Bazley's bounds for two anyons with statistics parameter 1/5 in a trap, with van der Waals repulsion

Two anyons in a plane gain the phase exp(iπα), α = 1/5, on exchange, and their wavefunction vanishes at contact. They have H = ½(p₁² + p₂² + r₁² + r₂²) + V in oscillator units, with V = 10/r⁶ at distance r. E is the lowest level with relative angular momentum α and an unexcited centre of mass.

Bounds are rounded outwards (lower ones down, upper ones up). Gaps come from the printed numbers.

Write the state as f(r) times the free r^(1/5) exp(−r²/4). On f, H = 11/5 + K + V, and means ⟨…⟩ have the weight r^(7/5) exp(−r²/2). Here Krᵏ = k rᵏ − k(k + 2/5) rᵏ⁻², so Kr² = −24/5 + 2r². ⟨Krᵏ⟩ = 0 gives ⟨r²⟩ = 12/5, ⟨r⁴⟩ = 264/25, ⟨r⁶⟩ = 8448/125, ⟨r⁸⟩ = 354816/625 and ⟨r¹⁰⟩ = 18450432/3125.

K has eigenfunctions f₀ = 1 and f₁ = 1 − (5/12)r², at 0 and 2, and ⟨f₁²⟩ = ⟨1 − (5/6)r² + (25/144)r⁴⟩ = 1 − 2 + 11/6 = 5/6. If P projects on the first n, Schwarz's inequality gives Bazley's V ≥ P(PV⁻¹P)⁻¹P. K plus this smaller operator is an n × n matrix with all other levels untouched, so its levels are lower bounds. V⁻¹ = r⁶/10 needs
⟨f₀|r⁶|f₀⟩ = ⟨r⁶⟩ = 8448/125
⟨f₀|r⁶|f₁⟩ = ⟨r⁶ − (5/12)r⁸⟩ = 8448/125 − 29568/125 = −4224/25
⟨f₁|r⁶|f₁⟩ = ⟨r⁶ − (5/6)r⁸ + (25/144)r¹⁰⟩ = 8448/125 − 59136/125 + 128128/125 = 15488/25.
Normalized, V⁻¹ ≈ [[6.758, −18.51], [−18.51, 74.34]], which is inverted before rounding.
n = 1 gives the level 10/(8448/125) ≈ 0.148 < 2, so E − 11/5 ≥ 0.147.
For n = 2, inverting and adding K gives [[0.465, 0.116], [0.116, 2.042]], with lowest eigenvalue 1.2535 − √(0.7885² + 0.116²) ≈ 0.457 < 4, so E − 11/5 ≥ 0.456.

Against the weight's r^(7/5), ⟨r⁻⁶⟩ diverges, so first-order theory gives no upper bound. Here are the bounds on E − 11/5, with gaps relative to V's shift of this level, about 1.31.
n | lower | below the final upper bound
1 | 0.147 | 88%
2 | 0.456 | 65%
4 | 1.108 | 15%
8 | 1.265 | 3.1%
16 | 1.279 | 2.0%
32 | 1.3042 | 0.12%
Inner projections and Rayleigh–Ritz on 24 powers of r, odd ones included and the trial ones starting at r² (0.26 s), give 1.305731 ≤ E − 11/5 ≤ 1.305826. Altogether 3.505731 ≤ E ≤ 3.505826.